Slowest relaxation of a stirred mixture of 3 species

N particles react by
A + B ⇌ A + C, k = 1 forward, 3 back
A + B ⇌ 2B, k = 3 forward, 2 back
A + B ⇌ B + C, k = 1 forward, 2 back
A + C ⇌ 2B, k = 9 forward, 2 back
A + C ⇌ B + C, k = 3 forward, 2 back
B + C ⇌ 2C, k = 1 forward, 3 back
at rates k·nn′/N, or k·n(n − 1)/N for like reactants. Bound the master equation's least nonzero decay rate Δ, over all compositions, as N → ∞.

All bounds are rounded outwards (lower ones down, upper ones up). The percentage width comes from the printed bounds.

Write dp/dt = −Hp/N. Detailed balance holds at A:B:C = 2:3:1, so H is similar to a sum of positive terms hᵢⱼ, one for each pair of particles. Two particles: H = [[5,−3,−4,−2,0], [−1,15,−4,−2,0], [−3,−9,8,0,0], [−1,−3,0,5,−6], [0,0,0,−1,6]] on AB,AC,BB,BC,CC; and H = 0 on any other pair. So a pair term has norm at most 94/5.

Upper bounds. The fractions obey a′ = −4ab − 12ac + 4b² + 4bc, b′ = 2ab + 24ac − 6b² − 3bc + 3c², c′ = 2ab − 12ac + 2b² − bc − 3c². Near an equilibrium, linear observables are eigenfunctions up to an error of order 1/√N, so each nonzero eigenvalue x of the linearized dynamics is at least Δ. Among the species present, its matrix is minus the Jacobian. For absent species it is instead minus the rate matrix of one such particle in that background, which counts as lost when a reaction leaves two of them. For example, by composition A:B:C,
1:0:0 has [[0,0,0], [0,5,−3], [0,−1,15]], x(x² − 20x + 72) = 0, so Δ ≤ 10 − 2√7 ≤ 4.709.
2:3:1 has [[24,−20,12], [−30,35,−45], [6,−15,33]]/6, x(3x − 10)(x − 12) = 0, so Δ ≤ 10/3.

Lower bounds. H² sums products of pair terms that coincide (≥ 0), share one particle (T) or are disjoint (R ≥ 0). If T + tR ≥ κH for n particles and some fixed t, averaging over the n-subsets of N particles gives T + tR(n − 3)/(N − 3) ≥ κH(N − 2)/(n − 2). For large N the left side is at most H², so Δ ≥ κ/(n − 2). For n = 3, κ is the least generalized eigenvalue away from the zero mode. On the class of connected states on which H acts:
AAB,AAC,ABB,ABC,ACC,BBB,BBC,BCC,CCC: H = [[10,−6,−4,−2,0,0,0,0,0], [−2,30,−4,−2,0,0,0,0,0], [−6,−18,18,−3,0,−12,−4,0,0], [−2,−6,−2,25,−12,−12,−8,−4,0], [0,0,0,−2,36,0,−4,−4,0], [0,0,−6,−9,0,24,0,0,0], [0,0,−2,−6,−18,0,18,−6,0], [0,0,0,−1,−6,0,−2,16,−18], [0,0,0,0,0,0,0,−2,18]], T = [[56,−120,−44,−32,12,72,32,8,0], [−40,456,−92,−56,12,72,32,8,0], [−66,−414,310,45,108,−348,−92,24,0], [−32,−168,30,480,−462,−300,−164,−52,36], [2,6,12,−77,834,24,−104,−100,36], [54,162,−174,−225,108,420,48,36,0], [24,72,−46,−123,−468,48,274,−90,108], [2,6,4,−13,−150,12,−30,212,−414], [0,0,0,1,6,0,4,−46,234]], κ = 0.6327
So Δ ≥ 0.632.

Lower bounds on Δ as n grows. Knabe's version uses only the n-particle gap ε and the pair term's norm, and the other columns are κ/(n − 2):
n | largest matrix | gap ε of H ≥ | Knabe (ε − 94/5)/(n − 2) | t = 0 | t = 1 | t = 100 | seconds
3 | 9 | 7.373 | none | 0.632 | 0.632 | 0.632 | 0.02
4 | 14 | 9.969 | none | 0.920 | 1.11 | 1.81 | 0.03
5 | 20 | 12.39 | none | 1.03 | 1.43 | 2.54 | 0.02
7 | 35 | 17.91 | none | 1.13 | 1.94 | 3.18 | 0.03
10 | 65 | 27.88 | 1.135 | 1.18 | 2.52 | 3.316 | 0.04
15 | 135 | 45.28 | 2.03 | 1.20 | 2.96 | 3.3268 | 0.09
25 | 350 | 78.89 | 2.61 | 1.21 | 3.14 | 3.3298 | 0.6

So 3.3298 ≤ Δ ≤ 10/3, a width of 0.11% of the upper bound. A worst state (uncertified) at n = 25, t = 100 has mean composition 34:48:18%, against 33:50:17% for the best equilibrium above.